Frustrating spins 1/2 on an 11-site fragment of the kagome lattice

All 11 sites have spin s = 1/2. H = Σ J Sᵢ·Sⱼ over 14 bonds:
J = 1 on 1–2, 2–5, 3–4, 3–5, 5–7, 5–8, 6–7, 7–10, 8–9, 8–11
J = x on 2–3, 6–10, 7–8, 9–11
As x rises from 0, bound the first point x* at which the ground state's total spin changes.

Bounds are rounded outwards (lower ones down, upper ones up), and the intercepts and slopes of the states' lines are rounded up. Percentages come from the printed bounds.

Write H = A + xB. For x ≤ 0, Lieb–Mattis applies to the sublattices {1,4,5,6,9,10,11} and {2,3,7,8}, of spins 7×1/2 = 7/2 and 4×1/2 = 2, so S = 3/2. Let E be the lowest energy with S = 3/2, and F that of the other 5 sectors. Certified diagonalization (<0.1 s) gives, at x = 0:
S | multiplets | energy ≥ | slope ⟨B⟩ ≤
1/2 | 132 | −4.110 | 0.603
3/2 | 165 | −4.246 | 0.707
5/2 | 110 | −3.127 | 0.869
7/2 | 44 | −1.825 | 0.958
9/2 | 10 | −0.275 | 1.001
The one sector left out has energy ≥ 2.499.

Split B into solvable pieces:
  S₂·S₃ ≥ −(1/2)×(1/2 + 1) = −0.75
  S₆·S₁₀ ≥ −(1/2)×(1/2 + 1) = −0.75; likewise S₉·S₁₁
  S₇·S₈ ≥ −(1/2)×(1/2 + 1) = −0.75
So B ≥ −0.75 − 2×0.75 − 0.75 = −3. By Weyl, F ≥ −4.11 − 3x while E's state at x = 0 gives E ≤ −4.245 + 0.707x, so x* ≥ 0.135/3.707 ≥ 0.0364.

E and F are concave, so they lie above their chords and below their states' lines ⟨A⟩ + x⟨B⟩. The spin holds while one of E's lines is under F's chords, and has changed once one of F's lines is under E's chords. A coarse scan first finds the spin changed at x = 1, so start there.
x = 1: E ≥ −3.688 with line −4.053 + 0.367x, and F ≥ −4.119 (S = 1/2) with line −1.818 − 2.299x.
  −4.245 + 0.707x minus F's chord is −0.135 at 0 and 0.581 at 1, so x* ≥ 1×0.135/0.716 ≥ 0.18.
  −1.818 − 2.299x minus E's chord is 2.428 at 0 and −0.429 at 1, so x* ≤ 1×2.428/2.857 ≤ 0.85.
x = 0.5: E ≥ −3.924 with line −4.208 + 0.57x, and F ≥ −3.843 (S = 1/2) with line −4.071 + 0.457x.
  [0, 0.5] is safe: at worst, at 0.5, −3.923 < −3.843.
  −4.208 + 0.57x minus F's chord is −0.08 at 0.5 and 0.481 at 1, so x* ≥ 0.5 + 0.5×0.08/0.561 ≥ 0.57.
x = 0.7: E ≥ −3.818 with line −4.164 + 0.497x, and F ≥ −3.836 (S = 1/2) with line −3.474 − 0.516x.
  −4.164 + 0.497x minus F's chord is −0.0725 at 0.5 and 0.0199 at 0.7, so x* ≥ 0.5 + 0.2×0.0725/0.0924 ≥ 0.656.
  −3.474 − 0.516x minus E's chord is 0.192 at 0.5 and −0.0172 at 0.7, so x* ≤ 0.5 + 0.2×0.192/0.2092 ≤ 0.684.
x = 0.67: E ≥ −3.8323 with line −4.1729 + 0.5085x, and F ≥ −3.8201 (S = 1/2) with line −3.4838 − 0.5018x.
  [0.5, 0.67] is safe: at worst, at 0.67, −3.832 < −3.821.
  −4.1729 + 0.5085x minus F's chord is −0.012105 at 0.67 and 0.01905 at 0.7, so x* ≥ 0.67 + 0.03×0.012105/0.031155 ≥ 0.6816.
  −3.4838 − 0.5018x minus E's chord is 0.012294 at 0.67 and −0.01706 at 0.7, so x* ≤ 0.67 + 0.03×0.012294/0.029354 ≤ 0.6826.

So 0.6816 ≤ x* ≤ 0.6826. The width is 0.15% of the lower end, and Weyl's bound reached 5.3% of that end. To first order in x, S = 1/2 would cross at (−4.11 + 4.246)/(0.707 − 0.603) ≈ 1.31. Classical spins start to cant near 0.500. Further diagonalization finds a ground state with S = 1/2 at x = 0.684, 1, 1.5, 2, 3, 5 and 10.